Relaxation rate of a birth–death process with cooperative self-activation

A count n = 0, 1, 2, … rises by one at rate b(n) = 4 + 3n²/(n² + 25) (inflow + cooperative self-activation) and falls by one at rate d(n) = 0.5n + 0.25n(n − 1) + 0.02n(n − 1)(n − 2) (decay + pairwise competition + three-body loss). Bound the generator's gap Δ, with no cut-off on n.

Bounds are rounded outwards (lower ones down, upper ones up), and the constant B in Hardy's inequality is rounded up. Percentages come from the printed bounds.

For any observable f, the differences f(n+1) − f(n) decay under a tridiagonal matrix whose row n is −d(n), a(n) = b(n) + d(n+1), −b(n+1). Constants drop out, so its lowest level is Δ. A positive trial vector with successive ratios v(n) gives Chen's Barta-type bound Δ ≥ inf κ(n), κ = a(n) − d(n)/v(n−1) − b(n+1)v(n).
With v = 1, κ = (3n⁶ + 28n⁵ + 222n⁴ + 1322n³ + 4325n² + 8050n + 12500)/[50(n² + 25)(n² + 2n + 26)], and runs 5/13, 0.702, 1.24, 1.98, 2.89, 3.93, …. Its least value is at n = 0, so Δ ≥ 5/13.

From π(n+1)/π(n) = b(n)/d(n+1), the equilibrium π runs 0.0087, 0.070, 0.191, 0.270, 0.236, 0.140, 0.060, 0.019, 0.0046, …, with median 3. Hardy's inequality gives Δ ≥ 1/(4B), where B is the largest product of a tail's probability and the resistance Σ1/(πb) between it and the median. From the unrounded π, the largest on each side are 0.07825 × 4.681 for n ≤ 1 and 0.2248 × 1.592 for n ≥ 5. So Δ ≥ 1/(4 × 0.367) ≥ 0.681.

To force κ ≥ x, take p(n) = b(n+1)v(n) from the pivots p(n) = a(n) − x − b(n)d(n)/p(n−1). Long values of b, d and a are shown to five digits, but used unrounded:
n | b | d | a | p at x = 1.99, rounded down | at 2, up
0 | 4 | 0 | 4.5 | 2.51 | 2.5
1 | 107/26 | 0.5 | 73/13 | 2.805 | 2.793
2 | 128/29 | 1.5 | 5462/725 | 3.183 | 3.164
3 | 163/34 | 3.12 | 8733/850 | 3.584 | 3.547
4 | 212/41 | 5.48 | 5687/410 | 3.974 | 3.883
5 | 5.5 | 8.7 | 18.4 | 4.369 | 4.078
6 | 352/61 | 12.9 | 7311/305 | 4.942 | 3.717
7 | 443/74 | 18.2 | 30.706 | 6.669 | −0.6058
8 | 548/89 | 24.72 | 38.737 | – | –
As p(7) ≥ b(8), continue with v = 1. Then κ(8 + j) − 1.99 ≥ (6j⁶ + 344j⁵ + 8245j⁴ + 107366j³ + 801845j² + 3241686j + 5410258)/[100(j² + 16j + 89)(j² + 18j + 106)] ≥ 0, so Δ ≥ 1.99. The pivot −0.6058 shows that a finite block has a level at or below 2, so Δ ≤ 2.

The same two tests, with x optimized:
pivots kept | tail v | Δ ≥ | Δ ≤ | width over the best upper bound | seconds
2 | 1 | 0.665 | 3.52 | 143% | 0.2
3 | 1 | 1.06 | 2.91 | 93% | 0.2
5 | 1 | 1.79 | 2.22 | 22% | 0.2
6 | 1 | 1.936 | 2.079 | 7.2% | 0.2
8 | 1 | 1.9914 | 1.9990 | 0.38% | 0.2
9 | 1 | 1.99326 | 1.99446 | 0.060% | 0.2
11 | 1 | 1.99355 | 1.99358 | 0.0015% | 0.2

So 1.99355 ≤ Δ ≤ 1.99358, a width of 0.0015% of the upper bound. Hardy reaches 34% of that bound, and v = 1 reaches 19%. The test function n has ⟨b⟩/Var n ≈ 4.94/2.14, about 1.16 times that bound (uncertified).